Local energies of the interacting cluster chain

Each site n ∈ ℤ has a spin ½, with Pauli matrices Xₙ, Yₙ, Zₙ, and

H = Σₙ [−ZₙXₙ₊₁Zₙ₊₂ − 0.25 Xₙ + XₙXₙ₊₁].

Bound the ground-state energy per site, e, by Barta's inequality with Jastrow functions.

Bounds are rounded outwards (lower ones down, upper ones up). Gaps come from the printed bounds.

No pattern of turns by π about z, repeating every one or two sites, makes all off-diagonal elements negative. So replace each by minus its size, which gives an energy e′ ≤ e. The gaps below include e − e′. The ground state is then nonnegative, so for any ψ > 0, e′ is an average of the local energy Hψ/ψ per site over configurations, and at least its minimum.

For ψ = 1 the local energy is −2.25 on the repeated pattern ↑, −23/12 on ↑↑↓, −2 on ↑↑↑↓ and −1.75 on ↑↑↓↓, and a search of all patterns finds nothing lower than −2.25.

For ψ = Πₙ u^((1/2) ZₙZₙ₊₂), lowering Zₙ multiplies ψ by u^(−Zₙ₋₂ − Zₙ₊₂); lowering Zₙ and lowering Zₙ₊₁, by u^(−Zₙ₋₂ − Zₙ₋₁ − Zₙ₊₂ − Zₙ₊₃); lowering Zₙ and raising Zₙ₊₁, by u^(−Zₙ₋₂ + Zₙ₋₁ − Zₙ₊₂ + Zₙ₊₃) (with the values before the move).

pattern | local energy | at u = 25/24
↑ | −u⁻⁴ − 1.25u⁻² | −2.0013
↑↑↓ | −5/6 − (13/12)u² | −2.0088
↑↑↑↓ | −1 − 0.375u⁻² − 0.625u² | −2.0238
↑↑↓↓ | −0.75u² − u⁴ | −1.9912

Each piece of the local energy depends on at most six consecutive spins, so a configuration is a path through overlapping words, and the lowest is a cycle. The table shows a few, including the lowest from a search of them all, the pattern ↑↑↑↓, so e ≥ −2.0238.

A matrix-product state of bond dimension 32 gives e ≤ −1.157. Each row below optimizes one factor for every product of z components of its type and of even degree. The factors printed above were simplified, so a row of the same type can do better. A gap is the distance to −1.157 as a fraction of |e| ≈ 1.157.

products | factors | e ≥ | gap | some lowest patterns | time
pairs, distance ≤ 1 | 1 | −2.25 | 94% | ↑, ↑↓ | 0.01 s
pairs, distance ≤ 2 | 2 | −2.022 | 75% | ↑, ↑↓, ↑↑↑↓ | 0.01 s
pairs, distance ≤ 3 | 3 | −2.022 | 75% | ↑, ↑↓, ↑↑↑↓ | 0.01 s
pairs, distance ≤ 4 | 4 | −2.014 | 74% | ↑↑↓, ↑↑↑↑↓, ↑↑↑↓↓↓ | 0.04 s
pairs, distance ≤ 5 | 5 | −2.014 | 74% | ↑↑↓, ↑↑↑↑↓, ↑↓↓↓↓ | 0.03 s
pairs, distance ≤ 6 | 6 | −2.014 | 74% | ↑↑↓, ↑↓↓, ↑↑↑↑↓ | 0.1 s
degree ≤ 4, distance ≤ 5 | 15 | −2.006 | 73% | ↑, ↑↓, ↑↑↓ | 0.1 s
degree ≤ 4, distance ≤ 6 | 26 | −2.006 | 73% | ↑, ↑↓, ↑↑↓↓ | 0.7 s

So local energies and that state give −2.006 ≤ e ≤ −1.157. The lower bound comes from the optimized factors of the row “degree ≤ 4, distance ≤ 6”, by a separate certificate that is not printed. For comparison, locally translation-invariant density matrices on six spins give e ≥ −1.220 (0.09 s), a gap of 0.063, which is 13 times narrower than the 0.849 of local energies. Altogether, with those density matrices, −1.220 ≤ e ≤ −1.157.